Casimir bounds for a Heisenberg magnet in a field on a tree of seven sites

Site i has spin sᵢ and spin vector Sᵢ (ħ = 1). Enclose the lowest eigenvalue E₀ of
  (a) H = S₁·S₂ + S₂·S₃ + S₂·S₄ + S₄·S₅ + S₅·S₆ + S₆·S₇ − 2Σᵢ Sᵢᶻ, with all spins 1/2
  (b) H = S₁·S₂ + S₂·S₃ + S₂·S₄ + 2S₄·S₅ + 2S₅·S₆ + S₆·S₇ − 2Σᵢ Sᵢᶻ, with all spins 1/2

Bounds are rounded outwards (lower ones down, upper ones up). Percentages come from the rounded numbers as printed.

(a) Giving each term its own lowest eigenvalue, E₀ ≥ −23/2. Larger blocks can do better, and the addition of angular momenta solves some of them.

If the spins of two groups of sites add up to p ≥ q, the scalar product of their spin vectors is at least −q(p + 1). Two groups of sites whose spins add up to p and q have, at total spin S, a scalar product of at least [S(S+1) − p(p+1) − q(q+1)]/2. When a block's field μ equals one of its allowed values of S, S(S+1)/2 − μS is least there. Allowing single bonds to take shares of the field, write H as the sum of the left sides in
  −S₁ᶻ ≥ −1/2
  2(−S₃ᶻ) ≥ −1
  −S₇ᶻ ≥ −1/2
  S₁·S₂ − (S₁ + S₂)ᶻ ≥ (2 − 2·(3/4))/2 − 1 = −3/4
  S₂·S₃ ≥ −(1/2)·(3/2) = −3/4
  S₂·S₄ − (S₂ + S₄)ᶻ ≥ −3/4
  S₄·S₅ − (S₄ + S₅)ᶻ ≥ −3/4
  S₅·S₆ − (S₅ + S₆)ᶻ ≥ −3/4
  S₆·S₇ − (S₆ + S₇)ᶻ ≥ −3/4
The shared terms add up: −1 − 1 = −2 for S₁ᶻ, S₇ᶻ, S₂ᶻ, S₄ᶻ, S₅ᶻ, S₆ᶻ. So E₀ ≥ −13/2 = −6.5.

Allowing stars (a site with some of its neighbours), write H as the sum of the left sides in
  (1/3)(−S₁ᶻ) ≥ −1/6
  (1/3)(−S₃ᶻ) ≥ −1/6
  −S₇ᶻ ≥ −1/2
  (1/3)S₂·S₄ ≥ −(1/3)·(1/2)·(3/2) = −1/4
  (1/3)[S₂·S₄ − (S₂ + S₄)ᶻ] ≥ (1/3)[(2 − 2·(3/4))/2 − 1] = −1/4
  S₄·S₅ − (S₄ + S₅)ᶻ ≥ −3/4
  S₅·S₆ − (S₅ + S₆)ᶻ ≥ −3/4
  S₆·S₇ − (S₆ + S₇)ᶻ ≥ −3/4
  (2/3)[S₂·(S₁ + S₃) − (3/2)(S₁ + S₂ + S₃)ᶻ] ≥ (2/3)[(15/4 − 3/4 − 2)/2 − 9/4] = −7/6
  (1/3)[S₂·(S₁ + S₃ + S₄) − 2(S₁ + S₂ + S₃ + S₄)ᶻ] ≥ (1/3)[(6 − 3/4 − 15/4)/2 − 4] = −13/12
Here −1/3 − (2/3)·(3/2) − (1/3)·2 = −2 for S₁ᶻ, S₃ᶻ, S₂ᶻ; −1 − 1 = −2 for S₇ᶻ, S₅ᶻ, S₆ᶻ; 1/3 + 1/3 + 1/3 = 1 for S₂·S₄; −1/3 − 1 − (1/3)·2 = −2 for S₄ᶻ; 2/3 + 1/3 = 1 for S₁·S₂, S₂·S₃. So E₀ ≥ −35/6 ≥ −5.8334.

For an upper bound, take the state with
  S₁ + S₃ + S₄ (spin 3/2) and S₂ coupled to spin 1 up, with scalar product −5/4 and ⟨S₁ᶻ⟩ = ⟨S₃ᶻ⟩ = ⟨S₄ᶻ⟩ = 5/12, ⟨S₂ᶻ⟩ = −1/4
  S₅ᶻ = S₆ᶻ = S₇ᶻ = 1/2
In a group of sites at its largest spin p, Sᵢ acts as sᵢ/p times the group's spin, and an inner bond gives sᵢsⱼ. The moments follow from a rule: if spins p and q are coupled to total spin S with Sᶻ = S, the first has the mean z component [S(S+1) + p(p+1) − q(q+1)]/(2S + 2). A bond between separate factors of the state gives ⟨Sᵢᶻ⟩⟨Sⱼᶻ⟩. This gives ⟨H⟩ = −5/12 − 5/12 − 5/12 + (5/12)·(1/2) + (1/2)·(1/2) + 1/4 − 2·(5/2) = −133/24 ≤ −5.5416.

Hence −5.8334 ≤ E₀ ≤ −5.5416, a gap of 5.3% of the trial energy's depth below the spectrum's mean (at 0). Numerically (uncertified) E₀ ≈ −5.6142, so the lower bound has 75% of the slack.

(b) Term by term, E₀ ≥ −13.

Allowing single bonds to take shares of the field, write H as the sum of the left sides in
  −S₁ᶻ ≥ −1/2
  −S₃ᶻ ≥ −1/2
  −S₆ᶻ ≥ −1/2
  −S₇ᶻ ≥ −1/2
  S₁·S₂ − (S₁ + S₂)ᶻ ≥ −3/4
  S₂·S₃ − (S₂ + S₃)ᶻ ≥ −3/4
  S₂·S₄ ≥ −3/4
  2[S₄·S₅ − (S₄ + S₅)ᶻ] ≥ 2[(2 − 2·(3/4))/2 − 1] = −3/2
  2S₅·S₆ ≥ −2·(1/2)·(3/2) = −3/2
  S₆·S₇ − (S₆ + S₇)ᶻ ≥ −3/4
Here −1 − 1 = −2 for S₁ᶻ, S₃ᶻ, S₆ᶻ, S₇ᶻ, S₂ᶻ. So E₀ ≥ −8.

Allowing stars, write H as the sum of the left sides in
  (3/11)(−S₁ᶻ) ≥ −3/22
  (3/11)(−S₃ᶻ) ≥ −3/22
  (10/11)(−S₇ᶻ) ≥ −5/11
  (3/11)[S₂·S₄ − (S₂ + S₄)ᶻ] ≥ (3/11)[(2 − 2·(3/4))/2 − 1] = −9/44
  (9/11)[S₄·S₅ − (S₄ + S₅)ᶻ] ≥ (9/11)[(2 − 2·(3/4))/2 − 1] = −27/44
  (10/11)[S₅·S₆ − (S₅ + S₆)ᶻ] ≥ (10/11)[(2 − 2·(3/4))/2 − 1] = −15/22
  (9/11)[S₆·S₇ − (S₆ + S₇)ᶻ] ≥ −27/44
  (6/11)[S₂·(S₁ + S₃) − (3/2)(S₁ + S₂ + S₃)ᶻ] ≥ (6/11)[(15/4 − 3/4 − 2)/2 − 9/4] = −21/22
  (5/11)[S₂·(S₁ + S₃ + S₄) − 2(S₁ + S₂ + S₃ + S₄)ᶻ] ≥ (5/11)[(6 − 3/4 − 15/4)/2 − 4] = −65/44
  (3/11)S₄·(S₂ + S₅) ≥ −(3/11)·(1/2)·2 = −3/11
  (10/11)S₅·(S₄ + S₆) ≥ −(10/11)·(1/2)·2 = −10/11
  (2/11)[S₆·(S₅ + S₇) − (3/2)(S₅ + S₆ + S₇)ᶻ] ≥ (2/11)[(15/4 − 3/4 − 2)/2 − 9/4] = −7/22
Here −3/11 − (6/11)·(3/2) − (5/11)·2 = −2 for S₁ᶻ, S₃ᶻ, S₂ᶻ; −10/11 − 9/11 − (2/11)·(3/2) = −2 for S₇ᶻ, S₆ᶻ; 3/11 + 5/11 + 3/11 = 1 for S₂·S₄; −3/11 − 9/11 − (5/11)·2 = −2 for S₄ᶻ; 9/11 + 3/11 + 10/11 = 2 for S₄·S₅; −9/11 − 10/11 − (2/11)·(3/2) = −2 for S₅ᶻ; 10/11 + 10/11 + 2/11 = 2 for S₅·S₆; 9/11 + 2/11 = 1 for S₆·S₇; 6/11 + 5/11 = 1 for S₁·S₂, S₂·S₃. So E₀ ≥ −149/22 ≥ −6.7728.

For an upper bound, take the state with
  S₅ and S₄ + S₆ (spin 1) coupled to spin 1/2 up, with scalar product −1 and ⟨S₄ᶻ⟩ = ⟨S₆ᶻ⟩ = 1/3, ⟨S₅ᶻ⟩ = −1/6
  S₁ᶻ = S₂ᶻ = S₃ᶻ = S₇ᶻ = 1/2
This gives ⟨H⟩ = (1/2)·(1/2) + (1/2)·(1/2) + (1/2)·(1/3) + 2·(−1/2) + 2·(−1/2) + (1/3)·(1/2) − 2·(5/2) = −37/6 ≤ −6.1666.

Hence −6.7728 ≤ E₀ ≤ −6.1666, a gap of 9.8% of the trial energy's depth below the spectrum's mean (at 0). Numerically E₀ ≈ −6.2398, so the lower bound has 88% of the slack.